Four spin-½ fermions on a ring with a sideways force

Four spin-½ fermions (ħ = m = 1) move in the continuum on a ring of circumference 6, with −3 ≤ x ≤ 3, in the potential v(x) = −2 cos(πx/3). They have the Rydberg-dressed repulsion w(r) = 1/[1 + r⁶] along the chord r = (6/π)|sin(πΔx/6)|. E is the lowest singlet without flux. What does a flux Φ of half a quantum do?

Bounds, including those on w and one-particle levels, are rounded outwards (lower ones down, upper ones up). Gaps come from the printed numbers.

The lowest one-particle levels are:
Φ | orbital | free wavenumber | energy to first order in v | certified at least
0 | 1 | 0 | 0 + 0 | −1.296
0 | 2, 3 | ±(1/3)π | 0.548 + 0 ± 0 | 0.035, 1.112
0 | 4, 5 | ±(2/3)π | 2.193 + 0 ± 0 | 2.340, 2.557
½ | 1, 2 | ±(1/6)π | 0.137 + 0 ± 1.000 | −1.296, 0.025
½ | 3, 4 | ±(1/2)π | 1.234 + 0 ± 0 | 1.219, 1.865
Dropping w gives E ≥ −2 × 1.296 + 2 × 0.035 = −2.522, and w ≥ w(6/π) ≥ 0.020 for each of six pairs raises that to −2.402.

A preliminary trial state gives E ≤ 0.27. Bazley's inequality w ≥ P[P(w + c)⁻¹P]⁻¹P − c holds for any projection P and shift c > 0. If P keeps the orbital products with energy under the cutoff 0.27 + 6c, all others stay at or above 0.27, and a finite matrix gives the bound. Projected singly, the pairs in the orbitals (1,1,2,2), even or odd under exchange, would trade means for harmonic means:
pair | number | ⟨w⟩ | 1/⟨1/(w + 0.3)⟩ − 0.3
(1,1) even | 1 | 0.768 | 0.605
(1,2) odd | 3 | 0.549 − 0.195 ≈ 0.354 | 0.222
(1,2) even | 1 | 0.549 + 0.195 ≈ 0.744 | 0.569
(2,2) even | 1 | 0.499 | 0.266
First order is about −2.522 + 0.768 + 3 × 0.354 + 0.744 + 0.499 ≈ 0.551. The cutoff 2.07 keeps eleven singlets and gives 0.051. The best trial state's main configurations in the first eight orbitals have these uncertified weights.
orbitals | energy | in that matrix's lowest state | in the best trial state
(1,1,2,2) | −2 × 1.296 + 2 × 0.035 = −2.522 | 0.9003 | 0.8914
(1,1,2,4) | −2 × 1.296 + 0.035 + 2.340 = −0.217 | 0.0589 | 0.0545
(1,2,2,3) | −1.296 + 2 × 0.035 + 1.112 = −0.114 | 0.0341 | 0.0436
(1,1,3,3) | −2 × 1.296 + 2 × 1.112 = −0.368 | 0.0053 | 0.0079
(1,2,2,5) | −1.296 + 2 × 0.035 + 2.557 = 1.331 | 0.0010 | 0.0013
(1,2,4,5) | −1.296 + 0.035 + 2.340 + 2.557 = 3.636 | left out | 0.0003
all others | – | 0.0004 | 0.0010

Rayleigh–Ritz gives upper bounds, and gaps are relative to w's effect, 2.79.
c | cutoff | states | lower | upper | gap | time
0.3 | 2.07 | 11 | 0.05 | 0.28 | 8.2% | 30 ms
0.7 | 4.47 | 33 | 0.228 | 0.274 | 1.6% | 30 ms
1.5 | 9.27 | 126 | 0.2611 | 0.2687 | 0.27% | 50 ms
3 | 18.27 | 451 | 0.2659 | 0.2682 | 0.082% | 0.14 s
5 | 30.27 | 1272 | 0.26755 | 0.26794 | 0.014% | 0.87 s
So 0.26755 ≤ E ≤ 0.26794. The trial state has ⟨Σw⟩ ≈ 2.53 and largest natural occupations 1.995, 1.979, 0.021, 0.005.

The same method encloses the other states.
state | bound without w | main orbitals and weight | lower | upper | minus E
lowest triplet at Φ = 0 | −1.445 | (1,1,2,3), 88% | 0.8240 | 0.8261 | [0.55606, 0.55855]
lowest quintet at Φ = 0 | 2.191 | (1,2,3,4), 96% | 3.751265 | 3.751362 | [3.483325, 3.483812]
lowest singlet at Φ = ½ | −2.542 | (1,1,2,2), 86% | 0.18395 | 0.18433 | [−0.08399, −0.08322]
lowest triplet at Φ = ½ | −1.348 | (1,1,2,3), 90% | 1.0442 | 1.0466 | [0.77626, 0.77905]
lowest quintet at Φ = ½ | 1.813 | (1,2,3,4), 97% | 3.299232 | 3.299307 | [3.031292, 3.031757]
The flux lowers the ground state by between 0.08322 and 0.08399. The ground state is a singlet at both fluxes.

Other repulsions give:
w | ground state at Φ = 0 | at Φ = ½ | shift
0.1/[1 + r⁶] | singlet [−2.21713, −2.21708] | singlet [−2.23854, −2.23849] | [−0.02146, −0.02136]
0.25/[1 + r⁶] | singlet [−1.77216, −1.77193] | singlet [−1.79981, −1.79957] | [−0.02788, −0.02741]
0.5/[1 + r⁶] | singlet [−1.05929, −1.05846] | singlet [−1.10054, −1.09977] | [−0.04208, −0.04048]
1.5/[1 + r⁶] | singlet [1.4701, 1.4745] | singlet [1.3227, 1.3269] | [−0.1518, −0.1432]